The Neumann gap of a nonomino

· A · B C
· D E F ·
G H · · ·
I · · · ·

With ∂ψ/∂n = 0 on the boundary of these 9 unit squares, the continuum −∇² has λ₁ = 0. Bound λ₂. Refine the bounds with high-order elements.

Bounds are rounded outwards (lower ones down, upper ones up). Widths come from the printed bounds.

Let m be the mean of ψ on a square. Over adjacent pairs, Σ(m − m′)² ≤ ∫|∇ψ|², and the variance within the squares is at most ∫|∇ψ|²/π². Adding the variances between and within them gives 1/λ₂ ≤ 1/a + 1/π², where a is the gap of the squares' graph Laplacian.

The graph is a tree. Join every pair of squares by its path. By Cauchy–Schwarz, 9/a is at most the largest total length of the paths through one link.

link | smaller side | sizes | each side's summed distances to it | total length
DE | BCEF | 4, 5 | 6, 7 | 4×5 + 5×6 + 4×7 = 78
EF | BCF | 3, 6 | 3, 12 | 3×6 + 6×3 + 3×12 = 72
DH | GHI | 3, 6 | 3, 11 | 3×6 + 6×3 + 3×11 = 69
BF | BC | 2, 7 | 1, 18 | 2×7 + 7×1 + 2×18 = 57
GH | GI | 2, 7 | 1, 17 | 2×7 + 7×1 + 2×17 = 55
BC | C | 1, 8 | 0, 25 | 8 + 25 = 33
GI | I | 1, 8 | 0, 24 | 8 + 24 = 32
AD | A | 1, 8 | 0, 16 | 8 + 16 = 24

So a ≥ 3/26 and λ₂ ≥ 0.114. The Laplacian has the diagonal (1, 2, 1, 3, 2, 2, 2, 2, 1). With 0.15 taken off it, the pivots are 0.850, 1.85, 0.309, 1.67, 1.25, −0.433, 1.85, 0.952, 0.0027. Only F's is negative, so a > 0.15 and λ₂ ≥ 0.147. From above, try a bilinear ψ with these corner values:

  ·  −5  −5  21  22  24
  ·  −6  −3  13  20  24
−18 −13  −5  10  15   ·
−19 −17 −13   ·   ·   ·
−21 −21   ·   ·   ·   ·

Summed from A to I, ∫|∇ψ|² = (24 + 282 + 64 + 328 + 1480 + 316 + 120 + 448 + 64)/6 = 521, ∫ψ² = (822 + 13128 + 18256 + 1798 + 1246 + 7726 + 10158 + 5404 + 13720)/36 = 12043/6 and ∫ψ = 0. Without its mean, ψ gives λ₂ ≤ 0.260. On triangles of diameter h, Crouzeix–Raviart elements with Liu's correction, and conforming linear ones, give these lower and upper bounds:

h | edges | lower | upper | width/upper | time
1 | 64 | 0.184 | 0.261 | 30% | 5 ms
1/2 | 236 | 0.200 | 0.231 | 13% | 10 ms
1/4 | 904 | 0.208 | 0.221 | 5.9% | 20 ms
1/8 | 3536 | 0.2118 | 0.2166 | 2.2% | 0.1 s (also bounding λ₃ to λ₆)

The finest mesh also proves λ₃ ≥ ρ = 0.598. For a normalized trial state u of energy Λ < ρ and a field σ with div σ = −Λu and σ·n = 0 on the walls, let η² = ∫|σ − ∇u|². Lehmann–Goerisch gives 1/λ₂ ≤ 1/Λ + ρη²/(Λ²(ρ − Λ)).

degree | triangles | η² | lower | upper Λ | width/upper | time
2 | 36 | 0.0091 | 0.206 | 0.2204 | 6.5% | 10 ms
3 | 180, graded | 0.00012 | 0.21401 | 0.21420 | 0.089% | 30 ms
4 | 324, graded | 3.25×10⁻⁶ | 0.2141106 | 0.2141157 | 0.0024% | 60 ms